Ground-state bootstrap of three planar rotors with cosine coupling

The angles φⱼ have period 2π, and nⱼ = −i ∂/∂φⱼ has no cut-off. H = n₁² + 0.5n₂² + n₃² + V, with
  V = −6 cos 2φ₁ − 2 cos(φ₁ + φ₂) − 6 cos 2φ₂ + 2 cos(φ₂ + φ₃) − 6 cos 2φ₃.
Bound the ground energy E₀ on both sides.

Bounds are rounded outwards (lower ones down, upper ones up). Gaps and growth factors come from the printed numbers.

The ground state is invariant under (φ₁, φ₂, φ₃) → (−φ₁, −φ₂, −φ₃), (φ₁, φ₂, φ₃) → (φ₁ + π, φ₂ + π, φ₃ + π) and (φ₁, φ₃) → (φ₃ + π, φ₁ + π). For an angle θ, write i[H, θ] = 2κm with [θ, m] = i, and V′ = i[m, V]. The stationarity of m sin tθ is the recursion 2κt⟨m cos tθ m⟩ = ⟨V′ sin tθ⟩ − ½κt³⟨cos tθ⟩. For instance, at t = 1:
  θ = 2φ₁: κ = 4, m = 0.5n₁, V′ = 6 sin 2φ₁ + sin(φ₁ + φ₂)
    ⟨m cos θ m⟩ = (6 − 4⟨cos 2φ₁⟩ + ⟨cos(φ₁ − φ₂)⟩ − 6⟨cos 4φ₁⟩ − ⟨cos(3φ₁ + φ₂)⟩)/16
  θ = φ₁ + φ₂: κ = 1.5, m = (2n₁ + n₂)/3, V′ = (24 sin 2φ₁ + 6 sin(φ₁ + φ₂) + 12 sin 2φ₂ − 2 sin(φ₂ + φ₃))/3
    ⟨m cos θ m⟩ = (12 − 9⟨cos(φ₁ + φ₂)⟩ − 4⟨cos(φ₁ − φ₃)⟩ + 72⟨cos(φ₁ − φ₂)⟩ − 48⟨cos(3φ₁ + φ₂)⟩ − 12⟨cos(2φ₁ + 2φ₂)⟩ − 24⟨cos(φ₁ + 3φ₂)⟩ + 4⟨cos(φ₁ + 2φ₂ + φ₃)⟩)/36
  θ = 2φ₂: κ = 2, m = 0.5n₂, V′ = sin(φ₁ + φ₂) + 6 sin 2φ₂ − sin(φ₂ + φ₃)
    ⟨m cos θ m⟩ = 0.75 + 0.125⟨cos(φ₁ − φ₂)⟩ − 0.25⟨cos 2φ₂⟩ − 0.125⟨cos(φ₂ − φ₃)⟩ − 0.125⟨cos(φ₁ + 3φ₂)⟩ − 0.75⟨cos 4φ₂⟩ + 0.125⟨cos(3φ₂ + φ₃)⟩

For a real periodic F, H is the local energy ε = (H exp F)/exp F plus a positive form in the operators ∂ⱼ − ∂ⱼF. Take
  F = 0.8 cos 2φ₁ + 0.2 cos(φ₁ + φ₂) + 1.1 cos 2φ₂ − 0.2 cos(φ₂ + φ₃) + 0.8 cos 2φ₃
  ∂₁F = −1.6 sin 2φ₁ − 0.2 sin(φ₁ + φ₂)
  ∂₂F = −0.2 sin(φ₁ + φ₂) − 2.2 sin 2φ₂ + 0.2 sin(φ₂ + φ₃)
  ∂₃F = 0.2 sin(φ₂ + φ₃) − 1.6 sin 2φ₃
  ε = −3.83 − 2.8 cos 2φ₁ − 1.7 cos(φ₁ + φ₂) + 0.02 cos(φ₁ − φ₃) − 0.54 cos(φ₁ − φ₂) − 3.8 cos 2φ₂ + 1.7 cos(φ₂ + φ₃) + 0.54 cos(φ₂ − φ₃) − 2.8 cos 2φ₃ + 1.28 cos 4φ₁ + 0.32 cos(3φ₁ + φ₂) + 0.03 cos(2φ₁ + 2φ₂) + 0.22 cos(φ₁ + 3φ₂) − 0.02 cos(φ₁ + 2φ₂ + φ₃) + 1.21 cos 4φ₂ − 0.22 cos(3φ₂ + φ₃) + 0.03 cos(2φ₂ + 2φ₃) − 0.32 cos(φ₂ + 3φ₃) + 1.28 cos 4φ₃
A sum of squares proves ε ≥ −14.2, so E₀ ≥ −14.2.

At level L, an operator O combines products of up to L of V's exponentials, and of up to L − 1 with one nⱼ. Every state has ⟨O†O⟩ ≥ 0, and the ground state is stationary and has ⟨O†[H, O]⟩ ≥ 0 too. The least and greatest ⟨H⟩ that they allow bound E₀, by exactly checked semidefinite duals. The gap is from the lower bound to the best trial energy, relative to the zero-point energy, E₀ − min V ≈ 9.21.

L | operators | lower, from ⟨O†O⟩ alone | lower | upper | gap | seconds
1 | 14 | −13.45 | −13.35 | none | 0.060 | 0.2
2 | 86 | −12.8002 | −12.7954 | −5.11 | 2.7×10⁻⁴ | 6

Trial states give E₀ ≤ −12.783 (a product state) and E₀ ≤ −12.7929 (all |nⱼ| ≤ 13). With constraints left out at level 2:

restriction | lower | distance from the best trial energy grows by
only multiples of one term's angle | −12.805 | ×4.8
⟨O†[H, O]⟩ ≥ 0 only at level 1, stationarity kept | −12.7996 | ×2.7
no product of two exponentials | −12.825 | ×13
no new operator uses 2φ₁ or 2φ₃ | −12.842 | ×20
no new operator uses φ₁ + φ₂ or φ₂ + φ₃ | −12.827 | ×14

The constraints bound other means too. The last two columns are uncertified.

mean of | certified at level 2, with ⟨H⟩ ≤ the trial energy | an optimum of ⟨O†O⟩ ≥ 0 at level 1 | product state
cos(φ₁ + φ₂) | [0.8768, 0.8790] | 0.77 | 0.87
cos 2φ₁ | [0.7216, 0.7229] | 0.74 | 0.72
cos 2φ₂ | [0.80995, 0.81093] | 0.82 | 0.81
n₁² | [1.5251, 1.5335] | 1.22 | 1.53
n₁n₂ | [0.0780, 0.0823] | −0.0026 | 0 within 10⁻⁴

Second-order perturbation theory gives −20.67, which is provably too low. The harmonic approximation min V + ½Σω, with min V ≈ −22 and ω ≈ 5.23, 7.21, 7.26, gives −12.15, which is provably too high.